Lowest level of a polyomino of 13 squares with free and hard walls

· · A B C D
· E F G H ·
I J · K · ·
L M · · · ·

In the union of these 13 unit squares, a particle has the energy ∫|∇ψ|² + ∮αψ², so that ∂ψ/∂n + αψ = 0 on the boundary. Here α = ∞ (hard, ψ = 0) along the left of IL and the top of ABCD; and α = 0 (free, or Neumann) on every other wall. Bound the lowest eigenvalue λ, in the continuum. How does λ respond to a change of one wall?

Bounds are rounded outwards (lower ones down, upper ones up). Gaps come from the printed bounds.

Along a straight run of squares, the energy per unit probability is at least the lowest level of an interval with the same length and end coefficients.

direction | runs | length | α at the ends | level ≥
along x | ABCD, EFGH | 4 | 0, 0 | 0
along x | IJ, LM | 2 | 0, ∞ | 0.616
along x | K | 1 | 0, 0 | 0
along y | AF, CH | 2 | 0, ∞ | 0.616
along y | BGK | 3 | 0, ∞ | 0.274
along y | D | 1 | 0, ∞ | 2.467
along y | EJM | 3 | 0, 0 | 0
along y | IL | 2 | 0, 0 | 0

No square's two runs are cheaper than E's, so slicing gives only λ ≥ 0.

From above, try a piecewise bilinear ψ with these corner values:

 ·  ·  0  0  0  0  0
 · 13 10  9  8  6  2
 0  9 12 15 14 11  ·
 0  7 10 19 19  ·  ·
 0  6  9  ·  ·  ·  ·

Summed over A to M, ∫|∇ψ|² = (544 + 436 + 304 + 136 + 42 + 118 + 222 + 220 + 394 + 78 + 124 + 256 + 60)/6 = 489 and ∫ψ² = (1084 + 868 + 592 + 208 + 4368 + 4816 + 4872 + 3532 + 772 + 3288 + 10162 + 508 + 2334)/36 = 1039. So λ ≤ 489/1039 ≤ 0.4707.

Hersch's method gives each shared edge its own number p, and adds p∫ψ² over that edge to the energy on one side and −p∫ψ² on the other, which changes nothing in total. Each square then separates into intervals with these Robin coefficients at their ends (α at walls), and λ is at least the lowest square's level. The table gives each interval's two coefficients and its ground state, with rounded constants and coordinates measured within the square, and adds up the exact levels, each rounded down.

square | x ends: ground state | y ends: ground state | level ≥
A | (0, 0.07): cos(0.262x) | (−0.88, ∞): sin(0.593(1−y)) | 0.068 + 0.351 = 0.419
B | (−0.07, 0.09): cos(0.117x + 0.54) | (−0.86, ∞): sin(0.639(1−y)) | 0.013 + 0.408 = 0.421
C | (−0.09, 1.27): cos(0.868x + 0.10) | (−1.11, ∞): sinh(0.581(1−y)) | 0.753 − 0.338 = 0.415
D | (−1.27, 0): cosh(1.43(1−x)) | (0, ∞): cos(πy/2) | −2.033 + 2.467 = 0.434
E | (0, 0.09): cos(0.296x) | (0.37, 0): cos(0.573(1−y)) | 0.087 + 0.328 = 0.415
F | (−0.09, −0.16): cosh(0.507x − 0.18) | (0, 0.88): cos(0.820y) | −0.257 + 0.673 = 0.416
G | (0.16, 0.33): cos(0.682x − 0.23) | (−0.49, 0.86): sinh(0.214(1−y) + 0.25) | 0.464 − 0.046 = 0.418
H | (−0.33, 0): cosh(0.608(1−x)) | (0, 1.11): cos(0.893y) | −0.370 + 0.797 = 0.427
I | (∞, −0.92): sin(0.486x) | (0.2, 0): cos(0.433(1−y)) | 0.236 + 0.187 = 0.423
J | (0.92, 0): cos(0.834(1−x)) | (0.18, −0.37): cosh(0.523y + 0.36) | 0.695 − 0.274 = 0.421
K | (0, 0): 1 | (0, 0.49): cos(0.648y) | 0.419
L | (∞, −0.78): sin(0.795x) | (0, −0.2): cosh(0.463y) | 0.631 − 0.215 = 0.416
M | (0.78, 0): cos(0.783(1−x)) | (0, −0.18): cosh(0.437y) | 0.613 − 0.192 = 0.421

Hence λ ≥ 0.415, set by C and E. Subdividing tightens this. Each row below uses the optimal p on its grid for the lower bound, and Rayleigh–Ritz with piecewise biquadratic functions for the upper one. Graded parts grow as 1:3:5:… from both ends.

parts per side | numbers p | functions | lower | upper | gap/upper | time
1 | 15 | 61 | 0.419 | 0.438 | 4.3% | 10 ms
2 equal | 82 | 227 | 0.4269 | 0.4351 | 1.9% | 30 ms
4 graded | 372 | 871 | 0.4315 | 0.4339 | 0.55% | 40 ms
8 graded | 1576 | 3407 | 0.43296 | 0.43359 | 0.15% | 0.1 s
16 graded | 6480 | 13471 | 0.43338 | 0.43355 | 0.039% | 0.7 s

With a single wall changed, the same two methods give these enclosures of λ, for seven of the 16 walls.

wall | α | lower | upper
left of IL | ∞ → 0 | 0.09336 | 0.09351
top of ABCD | ∞ → 0 | 0.04423 | 0.04430
right of JM | 0 → ∞ | 0.5251 | 0.5294
right of K | 0 → ∞ | 0.5968 | 0.5983
top of I | 0 → ∞ | 0.4791 | 0.4826
left of A | 0 → ∞ | 0.5126 | 0.5184
top of E | 0 → ∞ | 0.5465 | 0.5491